The scattering parameter of the truncated Coulomb potential in two dimensions, |m| = 1, bounded by its Born series

In the continuum in two dimensions, H = −∇² + g v(r) (ħ = 1, mass ½), with v(r) = 1/r for r < 1 and v = 0 beyond. At zero energy and |m| = 1 the radial function R approaches r − a/r. How tightly do N Born terms confine a at g = 12 and g = −2.9, and what changes with |m| = 2?

Bounds are rounded outwards (lower ones down, upper ones up), as is the limit on the eigenvalues x, but coefficients in formulas go to the nearest. Percentages, except shares of μ, come from the printed numbers.

Expand R/r = Σ(−g)ⁿfₙ from the free solution f₀ = 1. Later orders are bounded and solve −fₙ₊₁″ − 3fₙ₊₁′/r = v fₙ with fₙ₊₁′(1) = −2fₙ₊₁(1). Then a = m₀g − m₁g² + m₂g³ − …, with mₙ = fₙ₊₁(1).

v f₀ = 1/r
f₁ = 1/2 − r/3
m₀ = 1/6 ≈ 0.1666667
v f₁ = 1/(2r) − 1/3
f₂ = 1/6 − r/6 + r²/24
m₁ = 1/24 ≈ 0.04166667
v f₂ = 1/(6r) − 1/6 + r/24
f₃ = 7/144 − r/18 + r²/48 − r³/360
m₂ = 1/90 ≈ 0.01111111
v f₃ = 7/(144r) − 1/18 + r/48 − r²/360
f₄ = 13/960 − 7r/432 + r²/144 − r³/720 + r⁴/8640
m₃ = 13/4320 ≈ 0.003009259
m₄ = 11/13440, m₅ = 647/2903040, m₆ = 1133/18662400

These are moments of a positive measure μ on the eigenvalues x of the Birman–Schwinger kernel K = √v (−∇²)⁻¹ √v, and a = ∫ g dμ/(1 + gx). Here Tr K = 1/2 = 0.5 and Tr K² = 1/12 ≈ 0.083333, which exceeds each x², so 0 < x < 1/3.4. For g > −3.4, Jensen's inequality for dμ shows that (g/6)/(1 + g/4) is below a for repulsion and above it for attraction. For x dμ it gives a ≤ g/6 − (g²/24)/(1 + 4g/15). For (1 − 3.4x)dμ, whose mean is (m₁ − 3.4m₂)/(m₀ − 3.4m₁) = 7/45, it gives a ≥ (45g/848)/(1 + 7g/45) + (289g/2544)/(1 + 5g/17). With m₀m₂ − m₁² = 1/8640, m₀m₃ − m₁m₂ = 1/25920 and m₁m₃ − m₂² = 1/518400, the two-point Gauss rule sharpens the first formula to (g/6 + g²/72)/(1 + g/3 + g²/60). Decimals are shown rounded, while these formulas, the Born sums and the bounds use unrounded ones. The tables use such rules for N moments, fixing nodes at the ends of the range as needed (Radau, Lobatto), and gaps are relative to a as found by direct integration.

At g = 12 the series diverges, its radius being below m₀/m₁ ≈ 4.000:
N | Born sum | lower | upper | gap
1 | 2.000 | 0.441 | 2.00 | 287%
2 | −4.000 | 0.500 | 0.676 | 32%
3 | 15.20 | 0.523 | 0.572 | 9.0%
4 | −47.20 | 0.5405 | 0.558 | 3.2%
5 | 156.5 | 0.5411 | 0.54286 | 0.32%
6 | −509.0 | 0.542281 | 0.54269 | 0.075%
7 | 1666 | 0.542291 | 0.5423221 | 0.0057%
Direct integration (uncertified) gives 0.5423161, so the upper bound has 90% of the slack at N = 4. The hard sphere's a ≤ 1 beats the upper bound up to N = 1.

At g = −2.9 the sector has no bound state, since 2.9 < 3.4:
N | Born sum | lower | upper | gap
1 | −0.4833 | −3.29 | −0.48 | 133%
2 | −0.8337 | −2.87 | −1.75 | 53%
3 | −1.105 | −2.53 | −2.029 | 24%
4 | −1.318 | −2.32 | −2.1125 | 9.8%
5 | −1.485 | −2.137 | −2.11648 | 0.97%
6 | −1.618 | −2.1189 | −2.116875 | 0.096%
7 | −1.723 | −2.116946 | −2.11688628 | 0.0028%
Direct integration (uncertified) gives −2.11688686, so the four-term sum misses by 38% and the Gauss rule by 0.21%.

With |m| = 2, R approaches r² − a/r², R/r² = Σ(−g)ⁿfₙ, f₀ = 1 and −fₙ₊₁″ − 5fₙ₊₁′/r = v fₙ with fₙ₊₁′(1) = −4fₙ₊₁(1):
v f₀ = 1/r
f₁ = 1/4 − r/5
m₀ = 1/20 = 0.05
v f₁ = 1/(4r) − 1/5
f₂ = 3/80 − r/20 + r²/60
m₁ = 1/240 ≈ 0.004166667
v f₂ = 3/(80r) − 1/20 + r/60
f₃ = 13/2880 − 3r/400 + r²/240 − r³/1260
m₂ = 13/33600 ≈ 0.0003869048
v f₃ = 13/(2880r) − 3/400 + r/240 − r²/1260
f₄ = 197/403200 − 13r/14400 + r²/1600 − r³/5040 + r⁴/40320
m₃ = 1/26880 ≈ 0.00003720238
Now Tr K = 1/4 = 0.25 and Tr K² = 1/80 = 0.0125, so 0 < x < 1/8.9. For g > −8.9, (6727g/261276)/(1 + 243g/4340) + (7921g/326595)/(1 + 10g/89) ≤ a ≤ g/20 − (g²/240)/(1 + 13g/140). At g = 12 that is 0.3087 ≤ a ≤ 0.3163, around the integrated 0.31211, a gap of 2.4% instead of 9.0%. The Gauss rule (g/20 + g²/480)/(1 + g/8 + 3g²/1120) gives a ≥ 0.31188. Numerically, the largest x is 1/10.18 instead of 1/3.670, and its share of μ 77% instead of 89%.